The dipole moment μ_z of p-quinone methide from energy bounds alone

p-Quinone methide, C₇H₆O, is the planar ring C(O)–CH–CH–C(CH₂)–CH–CH, numbered 1 to 6 in that order, with O7 on C1 and C8 on C4. The ring atoms lie on a circle in the yz plane, with z pointing from its centre to C1 and numbers increasing from +z towards +y, and outside bonds are radial (120° angles within substituents). Its bonds, and their symmetric copies, are C1–C2 = 1.48, C2–C3 = 1.36, C3–C4 = 1.46, C1–O7 = 1.23, C4–C8 = 1.36 and C–H = 1.09 Å. Ĥ is the Coulomb Hamiltonian of 8 π electrons (48 more are frozen) in 8 orbitals: π₁² π₂² π₃² π₄² of Hartree–Fock (RHF) in cc-pVDZ, and the 4 virtual π combinations closest to the STO-3G space. Its rounded integrals define a finite-basis problem, not the continuum one. Energies are in mEh, with totals counted from E(RHF) = −343.420 Eh. The Fock levels are π₁ −551 (29% on C1), π₂ −477 (29% on C4), π₃ −381, π₄ −328 (31% on C8), π₅ 109 (29% on C8), π₆ 250, π₇ 301 (30% on C1) and π₈ 452. Percentages are uncertified weights of orbitals on atoms and, below, of vectors in excitations i → a of the RHF determinant (only the largest are listed).

ψ is the lowest of 924 ¹A₁ states (in C₂v), and A is the dipole moment μ_z, Σqz over all charges q, about the centre of nuclear charge (in D). Operators are projected on these states. Enclose ⟨A⟩ in ψ from the concavity of the lowest energy of Ĥ + λA, using a sharp floor under the second level and these trial states, found anew at each λ in fixed orbitals: configuration interaction truncated by excitation rank. Bounds are rounded outwards. Widths are taken from the printed bounds; other table entries, intermediate steps and diagnostics use unrounded values.

As exceptions, the worked example's bounds on ⟨A⟩, its δ, each λ* and ratios quoted in the text come from the printed numbers. The Ritz bound U is rounded up, and Temple's L down.

Shell by shell, RHF gives 0.350 (frozen electrons) − 2×5.161 (π₁) + 2×0.267 (π₂) − 2×0.132 (π₃) + 2×2.331 (π₄) ≈ −5.04. A's spectrum lies between A₋ = −54 and A₊ = 53. With ψ as a trial state, the lowest ¹A₁ level of Ĥ + λ(A + 5) obeys E₀(λ) ≤ E₀(0) + λ(⟨A⟩ + 5). So ⟨A⟩ is enclosed by a Ritz bound U ≥ E₀(0) and Temple's L = E − σ²/(β − E) ≤ E₀(±λ), where E and σ are a trial state's mean energy and spread. β is the second level (at λ = 0, 28% π₄² → π₅²) rounded down, and is proved by an untimed Cholesky factorization after lifting the lowest state. λ is in mEh per D.

CISDT (299 functions) has U = −95.0. At λ = 10, L = −104.61 − 90.177²/(146 + 104.61) ≈ −137.1, so ⟨A⟩ ≥ −5 + (−137.1 + 95.0)/10 ≈ −10. At λ = −20, L = −193.91 − 95.684²/(50 + 193.91) ≈ −231.5, so ⟨A⟩ ≤ −5 + (−95.0 + 231.5)/20 ≈ 2.
λ | E | σ | β | L | ⟨A⟩
−50 | −670.9 | 105 | −504 | −737.3 | ≤ 8
−20 | −193.9 | 95.7 | 50 | −231.5 | ≤ 2
−10 | −125.6 | 109 | 134 | −171.1 | ≤ 3
−5 | −105.6 | 111 | 160 | −151.7 | ≤ 7
0 | −95.1 | 108 | 178 | −138.1 | –
2 | −93.6 | 106 | 182 | −134.5 | ≥ −25
5 | −94.5 | 101 | 184 | −131.4 | ≥ −13
10 | −104.6 | 90.2 | 146 | −137.1 | ≥ −10
20 | −161.1 | 65.0 | 47 | −181.5 | ≥ −10
50 | −632.8 | 110 | −409 | −686.9 | ≥ −17

Summed over excited states, the uncertified curvature −E₀″(0) is χ = 2×6.15²/313 (79% π₄ → π₅) + 2×2.36²/404 (13% π₃ π₄ → π₅ π₆) + 2×1.80²/447 (16% π₃ → π₆) + 2×3.39²/475 (56% π₃ → π₆) + … ≈ 0.367. If the uncertainty δ = U − L(0) = 43.1 and χ stayed constant, ±λ would give a width of 2δ/λ + χλ, which is least, 11, at λ* = √(86.2/0.367) ≈ 15. Of the actual 12, rounding aside, about 50% comes from curvature, 39% from the errors of L and the rest from the error of U. Upper bounds E cannot replace L: doing so at λ = ±0.5 would claim [−3.976, −3.777], and miss the true −3.712.

For each trial space, trying round λ in a range set by λ*, the excitation gap and A's spread, and with the width in units of 1.33, the distance from RHF's −5.04 to the uncertified true −3.71:
trial | dimension | ms each | δ | λ* | best λ tried | lower | upper | width
RHF | 1 | <0.1 | 440 | 49 | ±10 | A₋ | A₊ | 80
CISD | 87 | 0.4 | 46 | 16 | ±10 | −11 | 5 | 12
CISDT | 299 | 2 | 43 | 15 | 10, −20 | −10 | 2 | 9.0
CISDTQ | 625 | 14 | 2.5 | 3.7 | ±5 | −5.1 | −2.2 | 2.2
CISDTQ5 | 837 | 35 | 2.0 | 3.3 | ±5 | −5.0 | −2.3 | 2.0
CISDTQ56 | 913 | 48 | 0.035 | 0.44 | ±0.5 | −3.88 | −3.54 | 0.26

From CISDT to CISDTQ56, δ shrinks 1200-fold and the width 35-fold. The RHF value, −5.041, is first excluded by CISDTQ5, and CISDTQ56 proves that correlation in this space raises ⟨A⟩ by 1.16 to 1.51 D. ⟨A⟩ is negative, as CISDTQ is the first to prove. Of the uncertified shift, 1.33, changes of occupation (chiefly π₂ −0.060, π₃ −0.073, π₄ −0.110, π₅ +0.127 and π₆ +0.070) supply 0.21. The other 1.12 is off-diagonal, A_pq times the density matrix, with its largest term from π₄–π₅ (2×6.17×0.0619 ≈ 0.76).